Positive operators on three qubits: is AB + BA ≥ 0?

X, Y, Z are Pauli matrices, and a string is a product of them. Show that A and B are nonnegative, and decide whether AB + BA ≥ 0, as it would be for numbers.
  (a) A = 6 − 2Z₁X₂ − 4X₁Z₂; B = 5 + 4X₁X₂ + 3Z₂Z₃
  (b) A = 6 + Z₁X₂ − 4X₁Z₂; B = 5 + 4X₁X₂ + Z₂Z₃
  (c) A = 7 − 3Z₁X₂ − 3X₁Z₂; B = 5 + X₁X₂ + 4Z₂Z₃
  (d) A = 7 + 3Z₁X₂ + 4X₁Z₂; B = 5 − 4X₁X₂ − Z₂Z₃

Bounds are rounded outwards (lower ones down, upper ones up).

(a) A sum Σ aP of mutually anticommuting strings squares to Σ a², so it is at least −√(Σ a²). Splitting the terms into such groups,
  −2Z₁X₂ − 4X₁Z₂ ≥ −6 (term by term)
and A ≥ 0. Likewise
  4X₁X₂ + 3Z₂Z₃ ≥ −√(16 + 9) = −5
and B ≥ 0. If A and B commuted, that would settle it. But AB − BA = −16iY₁ + 12iZ₁Y₂Z₃ − 32iY₂.

Anticommuting pairs drop out of the symmetric product: AB + BA = 60 − 20Z₁X₂ − 24X₁Z₃ − 40X₁Z₂ + 48X₁X₂ + 36Z₂Z₃. The question is whether M = AB + BA = 60 + 4H is nonnegative, where H = −5Z₁X₂ − 6X₁Z₃ − 10X₁Z₂ + 12X₁X₂ + 9Z₂Z₃.

Take these blocks side by side (unnormalized, with Z = 1 on ↑):
  6|↑↑⟩ + 3|↑↓⟩ + |↓↑⟩ − 4|↓↓⟩ on sites 1 and 2, with ⟨X₁⟩ = −6/31, ⟨Z₂⟩ = 6/31, ⟨X₁X₂⟩ = −21/31, ⟨X₁Z₂⟩ = 18/31, ⟨Z₁X₂⟩ = 22/31
  |↓⟩ on site 3, with ⟨Z₃⟩ = −1
A term's mean is the product of its parts' means in the blocks. This gives ⟨H⟩ = −5·(22/31) − 6·(−6/31)·(−1) − 10·(18/31) + 12·(−21/31) + 9·(6/31)·(−1) = −632/31 ≤ −20.3870. Then ⟨M⟩ = 60 + 4·(−632/31) = −668/31 ≤ −21.5483, so the inequality is false. M's least eigenvalue (uncertified) is about −21.695.

(b) Grouping the terms,
  Z₁X₂ − 4X₁Z₂ ≥ −5 (term by term)
and A ≥ 1. Likewise
  4X₁X₂ + Z₂Z₃ ≥ −√(16 + 1) = −√17
and B ≥ 5 − √17 ≥ 0.87. But AB − BA = 8iY₁ − 2iZ₁Y₂Z₃ − 32iY₂.

Now AB + BA = 60 + 10Z₁X₂ − 8X₁Z₃ − 40X₁Z₂ + 48X₁X₂ + 12Z₂Z₃. The question is whether M = AB + BA = 60 + 2H is nonnegative, where H = 5Z₁X₂ − 4X₁Z₃ − 20X₁Z₂ + 24X₁X₂ + 6Z₂Z₃.

Take these blocks side by side:
  2|↑↑⟩ − 6|↑↓⟩ + 7|↓↑⟩ + 3|↓↓⟩ on sites 1 and 2, with ⟨X₁⟩ = −4/49, ⟨Z₂⟩ = 4/49, ⟨X₁X₂⟩ = −36/49, ⟨X₁Z₂⟩ = 32/49, ⟨Z₁X₂⟩ = −33/49
  |↓⟩ on site 3, with ⟨Z₃⟩ = −1
This gives ⟨H⟩ = 5·(−33/49) − 4·(−4/49)·(−1) − 20·(32/49) + 24·(−36/49) + 6·(4/49)·(−1) = −1709/49 ≤ −34.8775. Then ⟨M⟩ = 60 + 2·(−1709/49) = −478/49 ≤ −9.7551, so the inequality is false. M's least eigenvalue is about −9.883.

(c) Grouping the terms,
  −3Z₁X₂ − 3X₁Z₂ ≥ −6 (term by term)
and A ≥ 1. Likewise
  X₁X₂ + 4Z₂Z₃ ≥ −√(1 + 16) = −√17
and B ≥ 5 − √17 ≥ 0.87. But AB − BA = −6iY₁ + 24iZ₁Y₂Z₃ − 6iY₂.

Now AB + BA = 70 − 30Z₁X₂ − 24X₁Z₃ − 30X₁Z₂ + 14X₁X₂ + 56Z₂Z₃. The question is whether M = AB + BA = 70 + 2H is nonnegative, where H = −15Z₁X₂ − 12X₁Z₃ − 15X₁Z₂ + 7X₁X₂ + 28Z₂Z₃.

Take these blocks side by side:
  3|↑↑⟩ + |↑↓⟩ + 2|↓↑⟩ − |↓↓⟩ on sites 1 and 2, with ⟨X₁⟩ = ⟨Z₁X₂⟩ = 2/3, ⟨Z₂⟩ = 11/15, ⟨X₁X₂⟩ = −2/15, ⟨X₁Z₂⟩ = 14/15
  |↓⟩ on site 3, with ⟨Z₃⟩ = −1
This gives ⟨H⟩ = −15·(2/3) − 12·(2/3)·(−1) − 15·(14/15) + 7·(−2/15) + 28·(11/15)·(−1) = −562/15 ≤ −37.4666. Then ⟨M⟩ = 70 + 2·(−562/15) = −74/15 ≤ −4.9333, so the inequality is false. M's least eigenvalue is about −5.268.

(d) Grouping the terms,
  3Z₁X₂ + 4X₁Z₂ ≥ −7 (term by term)
and A ≥ 0. Likewise
  −4X₁X₂ − Z₂Z₃ ≥ −√(16 + 1) = −√17
and B ≥ 5 − √17 ≥ 0.87. But AB − BA = −24iY₁ + 6iZ₁Y₂Z₃ − 32iY₂.

Now AB + BA = 70 + 30Z₁X₂ − 8X₁Z₃ + 40X₁Z₂ − 56X₁X₂ − 14Z₂Z₃. The question is whether M = AB + BA = 70 + 2H is nonnegative, where H = 15Z₁X₂ − 4X₁Z₃ + 20X₁Z₂ − 28X₁X₂ − 7Z₂Z₃.

Take the state:
  3|↑↑↓⟩ − 7|↑↓↓⟩ − 6|↓↑↓⟩ − 3|↓↓↓⟩ on sites 1, 2 and 3, with ⟨X₁X₂⟩ = 66/103, ⟨X₁Z₂⟩ = ⟨Z₁X₂⟩ = −78/103, ⟨X₁Z₃⟩ = −6/103, ⟨Z₂Z₃⟩ = 13/103
This gives ⟨H⟩ = 15·(−78/103) − 4·(−6/103) + 20·(−78/103) − 28·(66/103) − 7·(13/103) = −4645/103 ≤ −45.0970. Then ⟨M⟩ = 70 + 2·(−4645/103) = −2080/103 ≤ −20.1941, so the inequality is false. M's least eigenvalue is about −20.231.